Testing a trial state with one node for a sum of exponentials

(a) A particle in three dimensions has H = −∇² + V with V = −12e^(−r) − 16e^(−2r) (ħ²/2m = 1). E₀ < E₁ < … are its levels among s states. On u = rψ, with u(0) = 0, H acts as −u″ + Vu. Put z = 1 − e^(−r) ∈ (0, 1), so that z′ = 1 − z and V = −28 + 44z − 16z². The state u = (z − 2/5)φ with φ = z e^(−2r) has as many nodes as the eigenfunction of E₁, and mean energy C. Prove or refute the claim E₁ ≤ C.
(b) As in (a), with V = −60e^(−r) − 16e^(−2r) (which becomes −76 + 92z − 16z²), u = (z − 7/25)φ in place of (z − 2/5)φ and φ = z e^(−3r).

Bounds are rounded outwards (lower ones down, upper ones up), and C is rounded towards E₁. Gaps and percentages come from the rounded numbers as printed.

(a) The variational principle covers the trial state only if it is orthogonal to the exact lowest state. Here u′/φ = −2/(5z) + 16/5 − 4z. Averaging over the normalized φ², ⟨zⁿ⁺¹⟩/⟨zⁿ⟩ = (n + 3)/(n + 7), so ⟨1/z²⟩ = 15, ⟨1/z⟩ = 3, ⟨z⟩ = 3/7, ⟨z²⟩ = 3/14, ⟨z³⟩ = 5/42 and ⟨z⁴⟩ = 1/14. Then
  norm = ⟨4/25 − 4z/5 + z²⟩ = 4/25 − 12/35 + 3/14 = 11/350
  kinetic = ⟨4/(25z²) − 64/(25z) + 336/25 − 128z/5 + 16z²⟩ = 12/5 − 192/25 + 336/25 − 384/35 + 24/7 = 108/175
  potential = ⟨−112/25 + 736z/25 − 1644z²/25 + 284z³/5 − 16z⁴⟩ = −112/25 + 2208/175 − 2466/175 + 142/21 − 8/7 = −176/525
so C = (108/175 − 176/525)/(11/350) = 296/33 > 8.96.

Let ξ = P exp(−∫W dr) have one node. States that vanish at ξ's node form a subspace of codimension one, on which Barta's argument works on each side, so E₁ ≥ inf U with U = Hξ/ξ = V + W′ − W² + (2WP′ − P″)/P. W is chosen to cancel the pole, and primes mean d/dr. Take P = z − 1/2 and W = −1/z + 23z/6 − 5z²/3. Then
  2WP′ − P″ = −2/z + 3 + 20z/3 − 11z² + 10z³/3 = (4/z + 2 − 28z/3 + 10z²/3)(z − 1/2)
  V + W′ − W² = −1/z − 33/2 + 67z/2 − 985z²/36 + 115z³/9 − 25z⁴/9
  U = 3/z − 29/2 + 145z/6 − 865z²/36 + 115z³/9 − 25z⁴/9
  z(U + 7/5) = 3 − 131z/10 + 145z²/6 − 865z³/36 + 115z⁴/9 − 25z⁵/9 = (z − 4/5)²[(1 − z)[(25/9)(z − 1)² + 7/12] + 233/240] + (169/720)(z − 64/65)² ≥ 0
so E₁ ≥ −7/5 = −1.4.

A second Ritz value is always an upper bound. Take φ = z e^(−r/2) and the orthogonal χ = (z − 3/4)φ. Matrix elements are taken as (g, Hh) = ∫(g′h′ + Vgh). Averaging over the normalized φ², ⟨zⁿ⁺¹⟩/⟨zⁿ⟩ = (n + 3)/(n + 4), so ⟨1/z²⟩ = 3, ⟨1/z⟩ = 3/2, ⟨z⟩ = 3/4, ⟨z²⟩ = 3/5, ⟨z³⟩ = 1/2 and ⟨z⁴⟩ = 3/7. Then
  (φ, Hφ) = ⟨1/z² − 3/z − 103/4 + 44z − 16z²⟩ = 3 − 9/2 − 103/4 + 33 − 48/5 = −77/20
  (φ, Hχ) = ⟨−3/(4z²) + 17/(4z) + 221/16 − 229z/4 + 56z² − 16z³⟩ = −9/4 + 51/8 + 221/16 − 687/16 + 168/5 − 8 = 3/5
  (χ, Hχ) = ⟨9/(16z²) − 75/(16z) − 143/64 + 409z/8 − 387z²/4 + 68z³ − 16z⁴⟩ = 27/16 − 225/32 − 143/64 + 1227/32 − 1161/20 + 34 − 48/7 = −317/2240
  ‖χ‖² = ⟨9/16 − 3z/2 + z²⟩ = 9/16 − 9/8 + 3/5 = 3/80
The Ritz values solve (E + 77/20)(E + 317/84) = 48/5, so E₀ ≤ −1601/420 − √((4/105)² + 48/5) < −6.91 and E₁ ≤ −1601/420 + √((4/105)² + 48/5) < −0.71. That is less than C, so the claim is true here.

So −1.40 ≤ E₁ ≤ −0.71, a gap of 11% of the spacing E₁ − E₀ (6.18). Numerically (uncertified) E₁ ≈ −0.996. On the same scale the lower bound misses it by 6.5%, and the upper by 4.6%.

(b) Here u′/φ = −7/(25z) + 78/25 − 5z. Averaging over the normalized φ², ⟨zⁿ⁺¹⟩/⟨zⁿ⟩ = (n + 3)/(n + 9), so ⟨1/z²⟩ = 28, ⟨1/z⟩ = 4, ⟨z⟩ = 1/3, ⟨z²⟩ = 2/15, ⟨z³⟩ = 2/33 and ⟨z⁴⟩ = 1/33. Then
  norm = ⟨49/625 − 14z/25 + z²⟩ = 49/625 − 14/75 + 2/15 = 47/1875
  kinetic = ⟨49/(625z²) − 1092/(625z) + 7834/625 − 156z/5 + 25z²⟩ = 1372/625 − 4368/625 + 7834/625 − 52/5 + 10/3 = 1264/1875
  potential = ⟨−3724/625 + 31108z/625 − 80484z²/625 + 2524z³/25 − 16z⁴⟩ = −3724/625 + 31108/1875 − 53656/3125 + 5048/825 − 16/33 = −31056/34375
so C = (1264/1875 − 31056/34375)/(47/1875) = −23648/2585 > −9.2.

Take P = z − 3/8 and W = 11z/2 − 123/(128z). Then
  2WP′ − P″ = −123/(64z) + 187/64 + 10z − 11z² = (41/(8z) + 47/8 − 11z)(z − 3/8)
  V + W′ − W² = 615/(16384z²) − 123/(128z) − 7671/128 + 173z/2 − 185z²/4
  U = 615/(16384z²) + 533/(128z) − 6919/128 + 151z/2 − 185z²/4
  z²(U + 171/8) = 615/16384 + 533z/128 − 4183z²/128 + 151z³/2 − 185z⁴/4 = z(z − 3/10)²(191/4 − 185z/4) + (17/128)(z − 1/2)² + (71/16384 − z/1600) ≥ 0
so E₁ ≥ −171/8 > −21.4.

Take φ = z e^(−2r) and the orthogonal χ = (z − 3/7)φ. Averaging over the normalized φ², ⟨zⁿ⁺¹⟩/⟨zⁿ⟩ = (n + 3)/(n + 7), so ⟨1/z²⟩ = 15, ⟨1/z⟩ = 3, ⟨z⟩ = 3/7, ⟨z²⟩ = 3/14, ⟨z³⟩ = 5/42 and ⟨z⁴⟩ = 1/14. Then
  (φ, Hφ) = ⟨1/z² − 6/z − 67 + 92z − 16z²⟩ = 15 − 18 − 67 + 276/7 − 24/7 = −34
  (φ, Hχ) = ⟨−3/(7z²) + 32/(7z) + 131/7 − 724z/7 + 692z²/7 − 16z³⟩ = −45/7 + 96/7 + 131/7 − 2172/49 + 1038/49 − 40/21 = 20/21
  (χ, Hχ) = ⟨9/(49z²) − 138/(49z) + 13/49 + 2732z/49 − 6948z²/49 + 740z³/7 − 16z⁴⟩ = 135/49 − 414/49 + 13/49 + 8196/343 − 10422/343 + 1850/147 − 8/7 = −10/21
  ‖χ‖² = ⟨9/49 − 6z/7 + z²⟩ = 9/49 − 18/49 + 3/14 = 3/98
The Ritz values solve (E + 34)(E + 140/9) = 800/27, so E₀ ≤ −223/9 − √((83/9)² + 800/27) = −223/9 − √9289/9 < −35.4 and E₁ ≤ −223/9 + √((83/9)² + 800/27) = √9289/9 − 223/9 < −14.0. That is less than C, so the claim is true here.

So −21.4 ≤ E₁ ≤ −14.0, a gap of 39% of the spacing E₁ − E₀ (19.2). Numerically (uncertified) E₁ ≈ −17.58. On the same scale the lower bound misses it by 20%, and the upper by 19%.